The hyperfine ground state of a colour centre with 10 nuclei

A spin 1, S₁, has H = Σ A S₁·I (model values, MHz) with 1 × ¹⁵N (I = 1/2, A = 50), 6 × ¹³C (I = 1/2, A = 40), 2 × ¹³C (I = 1/2, A = 30) and 1 × ¹³C (I = 1/2, A = 12). Bound the lowest energy E₀.

Bounds are rounded outwards (lower ones down, upper ones up), term by term in the sums for δ. Errors come from the printed bounds.

E₀ is at least the sum of the minima of H's parts, and for spins a ≤ b a dot product lies between −a(b+1) and ab. Nucleus by nucleus, E₀ ≥ −50×(1/2)×(1 + 1) − 6×40×(1/2)×(1 + 1) − 2×30×(1/2)×(1 + 1) − 12×(1/2)×(1 + 1) = −362.

Call the groups' total spins S₂ to S₅. A star of bonds has no sign problem, so by Perron–Frobenius the ground state has each at its largest size, K = 1/2 for S₂, 6×1/2 = 3 for S₃, 2×1/2 = 1 for S₄ and 1/2 for S₅. Lieb–Mattis gives its total spin, S = |1/2 + 3 + 1 + 1/2 − 1| = 4. The collinear state gives E₀ ≤ −1×(50×1/2 + 40×3 + 30×1 + 12×1/2) = −181, and group by group E₀ ≥ −50×(1/2)×(1 + 1) − 40×1×(3 + 1) − 30×1×(1 + 1) − 12×(1/2)×(1 + 1) = −282.

Slice the couplings into nested layers, each with one coupling to a sum of spins S(…):
  10 S₁·S₂ ≥ −10×(1/2)×(1 + 1) = −10
  10 S₁·S(2,3) ≥ −10×1×(7/2 + 1) = −45
  18 S₁·S(2,3,4) ≥ −18×1×(9/2 + 1) = −99
  12 S₁·S(2,3,4,5) ≥ −12×1×(5 + 1) = −72
So E₀ ≥ −226.

Split S₁ into 2 spins 1/2, and minimize each alone. For spin 1/2 and A > 0 the ground state has every group up and the central spin down, mixed with single flip-flops. Its energy is −ΣAK/2 − δ, where the secular equation reads δ = Σ A²K/(2ΣAK + 2δ − A). Here 2ΣAK = 362 and A²K = 50²×1/2 = 1250, 40²×3 = 4800, 30²×1 = 900, 12²×1/2 = 72. The right side falls with δ, so upper and lower bounds alternate, starting from half the largest A:
  δ ≤ 25 gives δ ≥ 1250/362 + 4800/372 + 900/382 + 72/400 ≥ 3.45 + 12.9 + 2.35 + 0.18 = 18.88
  δ ≥ 18.88 gives δ ≤ 1250/349.76 + 4800/359.76 + 900/369.76 + 72/387.76 ≤ 3.58 + 13.35 + 2.44 + 0.19 = 19.56
  δ ≤ 19.56 gives δ ≥ 1250/351.12 + 4800/361.12 + 900/371.12 + 72/389.12 ≥ 3.56 + 13.291 + 2.425 + 0.185 = 19.461
  δ ≥ 19.461 gives δ ≤ 1250/350.922 + 4800/360.922 + 900/370.922 + 72/388.922 ≤ 3.563 + 13.3 + 2.427 + 0.186 = 19.476
So E₀ ≥ −2×(362/4 + 19.476) = −219.952.

From above, couple spins of sizes a and b to c (a ⊗ b → c), step by step. In a coupled state Sᵢ acts as gᵢS(X) (projection theorem), with g = 1 at first. Joining X to Y adds the energy G times the product S(X)·S(Y), where G = Σ A gᵢgⱼ over the bonds between them:
  Align S(2,3,4) to 9/2: g = 1/9 for spin 1/2, 2/9 for spin 1 and 2/3 for spin 3.
  S₁ with S(2,3,4), 1 ⊗ 9/2 → 7/2: product (15.75 − 2 − 24.75)/2 = −5.5, G = 50×(1/9) + 40×(2/3) + 30×(2/9) = 350/9, energy −1925/9; g scales by (2 − 5.5)/15.75 = −2/9 and 11/9.
  S(1,2,3,4) with S₅, 7/2 ⊗ 1/2 → 4: product (20 − 15.75 − 0.75)/2 = 1.75, G = 12×(−2/9) = −8/3, energy −14/3.
So E₀ ≤ −1925/9 − 14/3 = −1967/9, with S = 4.

Diagonalizing 13 states certifies −219.77 ≤ E₀ ≤ −219.76 MHz. Measured from the upper end, and relative to the 38.76 that it gains below the collinear state, the errors are 367% for nuclei, 161% for groups, 16% for layers, 0.50% for δ and 3.1% for the coupled state. At total Sᶻ = 4, ⟨Sᶻ⟩ ≈ −0.786 for S₁, 0.463 for S₂, 2.853 for S₃, 0.972 for S₄ and 0.498 for S₅.